Weighted cluster bounds for the attractive Hubbard model on a chain with triangles and four sites per cell at n = 1

Spin-½ electrons move on an infinite one-dimensional lattice with sites A, B, C and D in each cell. Each cell's bonds, with the far end's cell offset in brackets, are of three types:
  α: A–C, B–C
  β: C–D, D–C(1)
  γ: D–D(1)
Coordination numbers are 1 for A and B, and 4 for C and D.

  H = −Σ_bonds t T_ij + Σ_sites U d_i,

with T_ij = Σ_σ (c†_iσ c_jσ + h.c.), n_i = n_i↑ + n_i↓ and d_i = n_i↑ n_i↓. Here t = 1 and U = −2. There is n = 1 electron per site, and e is the ground-state energy per site. How well do clusters of 2 to 8 sites, and stars, bound e from below?

Bounds are rounded outwards (lower ones down, upper ones up), and levels are rounded down unless marked “about”. Unless stated otherwise, gaps and percentages come from the printed numbers.

Single bonds. Sharing each site's terms equally among its bonds writes H − μ Σ n_i, with μ = −1, as a sum of two-site operators h.
  α, 2 per cell (1 = A, 2 = C): h = −T_12 − 2 d_1 − 0.5 d_2 + n_1 + 0.25 n_2. With N = 0 to 4 electrons the lowest levels are 0, 0.625 − 0.125√73 ≥ −0.4431, 0.625 − 0.125√281 ≥ −1.4704, 0.625 − 0.125√73 ≥ −0.4431 and 0.
  β, 2 per cell (1 = C, 2 = D): h = −T_12 − 0.5(d_1 + d_2) + 0.25(n_1 + n_2). The levels are 0, −0.75, 0.25 − 0.25√65 ≥ −1.7656, −0.75 and 0.
  γ, 1 per cell (1 = D, 2 = D): the same h as β.
A cell has ⟨Σ n_i⟩ = 4, so e ≥ [2 × (−1.4704) + 2 × (−1.7656) − 1.7656 − 1 × 4]/4 = −3.0594.

Stars. Give each site its own terms, with μ = −1, and half of each of its bonds. Its neighbours then enter through a single orbital 2, with hopping ½√(Σt²).
  A and B: Σt² = 1², so h = −0.5 T_12 − 2 d_1 + n_1, with lowest levels 0, 0.5 − 0.5√2 ≥ −0.2072, 0.5 − 0.5√5 ≥ −0.6181, 0.5 − 0.5√2 ≥ −0.2072 and 0 for N = 0 to 4.
  C: Σt² = 4 × 1², so h = −T_12 − 2 d_1 + n_1, with lowest levels 0, 0.5 − 0.5√5 ≥ −0.6181, 0.5 − 0.5√17 ≥ −1.5616, 0.5 − 0.5√5 ≥ −0.6181 and 0 for N = 0 to 4.
  D: Σt² = 4 × 1², so h = −T_12 − 2 d_1 + n_1, with lowest levels 0, 0.5 − 0.5√5 ≥ −0.6181, 0.5 − 0.5√17 ≥ −1.5616, 0.5 − 0.5√5 ≥ −0.6181 and 0 for N = 0 to 4.
So e ≥ [2 × (−0.6181) − 1.5616 − 1.5616 − 1 × 4]/4 ≥ −2.0899.

Upper bounds come from trial states. Uncorrelated sites, filled at random so as to minimize just the on-site terms, have energy −1. A BCS state (on-site pair amplitudes up to 0.37) gives e ≤ −1.8270. Matrix-product states of bond dimension 16, 40 and 100 give e ≤ −1.8336, −1.8507 and −1.8548. A gap is the distance from a lower bound to −1.8548, relative to the energy −1 + 1.8548 = 0.8548 gained over the uncorrelated sites.

Anderson's clusters. Averaging a ground state over the lattice's symmetries keeps its energy and gives equivalent terms equal means. The equivalent sites are A ~ B. So if a cluster operator h has the same total coefficient, for each type of term, as one cell of H − μ Σ n_i, then 4e − 4μ = ⟨h⟩, which is at least the lowest level λ of h over all sectors of particle number and Sᶻ. Each bound has its own best μ, and a cluster's means refer to a mixture of the lowest states of h with the right density. Several clusters (I, II, …) may share h, and then their λ add. In equal sharing, each of them counts once for every symmetric copy that it has per cell. The table gives the lower bound on e when each total is shared equally, and when the shares are optimized. Sites are named by position, so B1 is site B of cell 1.
row | sites | shape | bonds | largest sector | equal weights | optimized | gap | seconds
(a) | D0 C1 D1; A0 B0 C0 | triangle; path | 2β 1γ; 2α | 9 | −2.3431 | −2.3313 | 56% | 0.1
(b) | A0 C0 D0; D0 C1 D1 | path; triangle | 1α 1β; 2β 1γ | 9 | −2.4317 | −2.3239 | 55% | 0.1
(c) | D0 A1 C1 D1 | triangle, one dangling site | 1α 2β 1γ | 36 | −2.2170 | −2.2170 | 42% | <0.1
(d) | D0 A1 B1 C1 D1 | triangle, two dangling sites | 2α 2β 1γ | 100 | −2.0544 | −2.0544 | 23% | <0.1
(e) | D0 A1 C1 D1 C2 D2 | two triangles, one dangling site | 1α 4β 2γ | 400 | −2.2501 | −2.1007 | 29% | 0.7
(f) | C0 D0 A1 B1 C1 D1 | triangle, three dangling sites | 2α 3β 1γ | 400 | −2.0664 | −2.0160 | 19% | 0.4
(g) | D0 A1 B1 C1 D1 C2 D2 | two triangles, two dangling sites | 2α 4β 2γ | 1225 | −2.0349 | −1.9156 | 7.1% | 2
(h) | D0 C1 D1 A2 C2 D2 C3 D3 | three triangles, one dangling site | 1α 6β 3γ | 4900 | −2.2632 | −2.0932 | 28% | 10
(i) | D0 A1 B1 C1 D1 A2 C2 D2 | two triangles, three dangling sites | 3α 4β 2γ | 4900 | −1.9918 | −1.9156 | 7.1% | 12
With equal weights (e), (f) and (h) each lose to some smaller cluster. Optimized, (g) with 7 sites beats every equal-weight row. At equal size, optimized (f) beats (e) and (i) beats (h) despite having fewer bonds.

Number the sites as listed, from 1. Row (a) has bonds β 12 23, γ 13 in I and α 13 23 in II. Its optimized weights, at μ = −1.04, round to
  h on I = −2(T_12 + T_23)/2 − T_13 − 1.56 d_2 − 2(d_1 + d_3)/2 + 0.46 n_2 + 1.04(n_1 + n_3)/2.
  h on II = −2(T_13 + T_23)/2 − 4(d_1 + d_2)/2 − 0.44 d_3 + 2.08(n_1 + n_2)/2 + 0.58 n_3.
With 0, 1, 2, … electrons the lowest levels are about 0.00, −1.50, −3.468, −2.50, −2.20, −1.08, −0.56 on I; 0.00, −0.62, −1.694, −1.21, −1.698, −0.23, 0.88 on II. The proved minima give e ≥ [−3.4683 − 1.6981 − 1.04 × 4]/4 = −2.3316. A separate certificate, not shown, has less rounded coefficients, and its own minima over all particle numbers give −2.3313.

Row (e) has bonds α 23, β 13 34 45 56, γ 14 46. Its optimized weights, at μ = −1.08, round to
  h = −2 T_23 − 0.75 T_13 − 0.98 T_34 − 0.26 T_45 − 0.01 T_56 − 0.53 T_14 − 0.47 T_46 − 4 d_2 − 2 d_3 + 0.06 d_1 − 2.06 d_4 + 2.16 n_2 + 1.09 n_3 − 0.01 n_5 − 0.01 n_1 + 1.1 n_4 − 0.01 n_6.
The levels are about 0.00, −1.32, −3.37, −3.63, −4.081, −4.084, −4.087, −4.083, −4.081, −3.33, −2.86, −0.52, 0.64. The proved minimum gives e ≥ [−4.0872 − 1.08 × 4]/4 = −2.1018. A separate certificate with less rounded coefficients gives −2.1007.

Row (f) has bonds α 35 45, β 12 25 56, γ 26. Its optimized weights, at μ = −1.06, round to
  h = −2(T_35 + T_45)/2 − 0.37 T_12 − 0.87 T_25 − 0.76 T_56 − T_26 − 4(d_3 + d_4)/2 + 0.04 d_1 − 2.04 d_5 − 1.34 d_2 − 0.66 d_6 + 2.12(n_3 + n_4)/2 − 0.02 n_1 + 1.08 n_5 + 0.73 n_2 + 0.33 n_6.
The levels are about 0.00, −1.35, −3.17, −3.36, −3.820, −3.824, −3.826, −3.823, −3.819, −2.69, −2.00, −0.33, 0.48. The proved minimum gives e ≥ [−3.8261 − 1.06 × 4]/4 ≥ −2.0166. A separate certificate with less rounded coefficients gives −2.0160.

Row (g) has bonds α 24 34, β 14 45 56 67, γ 15 57. In its certificate, at μ = −1.04, h is the sum over rows of the coefficient times the average of the operators.
operators | equal share | mean at equal shares (uncertified) | optimized coefficient, rounded
T_ij on β bonds, total −2:
  T_14 | 1/4 | 0.62 | −0.62
  T_45 | 1/4 | 0.47 | −1.02
  T_56 | 1/4 | 0.95 | −0.36
  T_67 | 1/4 | 1.52 | 0
T_ij on γ bonds, total −1:
  T_15 | 1/2 | 1.22 | −0.52
  T_57 | 1/2 | 0.99 | −0.48
d_i on C, total −2:
  d_4 | 1/2 | 0.27 | −2
  d_6 | 1/2 | 0.21 | 0
d_i on D, total −2:
  d_1 | 1/3 | 0.55 | 0.19
  d_5 | 1/3 | 0.18 | −2.19
  d_7 | 1/3 | 0.23 | 0
n_i on C, total 1.04:
  n_4 | 1/2 | 0.96 | 1.04
  n_6 | 1/2 | 0.77 | 0
n_i on D, total 1.04:
  n_1 | 1/3 | 1.41 | −0.08
  n_5 | 1/3 | 0.78 | 1.11
  n_7 | 1/3 | 0.83 | 0.01
The terms that leave no choice add −2(T_24 + T_34)/2 − 4(d_2 + d_3)/2 + 2.08(n_2 + n_3)/2.
The levels are about 0.00, −1.19, −2.89, −3.12, −3.501, −3.501, −3.505, −3.501, −3.503, −3.499, −3.495, −2.80, −2.27, −0.58, 0.32. The proved minimum gives e ≥ [−3.5050 − 1.04 × 4]/4 ≥ −1.9163. A separate certificate with less rounded coefficients gives −1.9156. Equal weights let ⟨T_67⟩ exceed ⟨T_45⟩ by 1.05, and the optimum brings both to about 0.82.

Reweighting (g) gains 0.1193, or 66% of its gap at equal weights. By the unrounded bounds of separate runs, reweighting only T_ij gives 57% of that gain, only n_i gives 17% and only d_i gives 14%. Reweighting all but T_ij gives 22%, all but n_i gives 58% and all but d_i gives 62%.

The gap 0.0608 of (g) splits among the terms of H by the difference of their uncertified means:
term | coefficient per site | mean in the bound | in the best trial state | part of the gap
T_ij on α bonds | −0.5 | 1.057 | 1.070 | −0.007
T_ij on β bonds | −0.5 | 0.818 | 0.757 | 0.031
T_ij on γ bonds | −0.25 | 1.061 | 0.920 | 0.035
d_i on A and B | −1 | 0.450 | 0.466 | −0.016
d_i on C | −0.5 | 0.261 | 0.265 | −0.002
d_i on D | −0.5 | 0.266 | 0.227 | 0.020

Result: −1.9156 ≤ e ≤ −1.8548, a gap of 7.1%. The lower bound comes from the separate certificate for row (g). The best mean-field energy found, −1.8270, is too high by 0.0278 to 0.0886.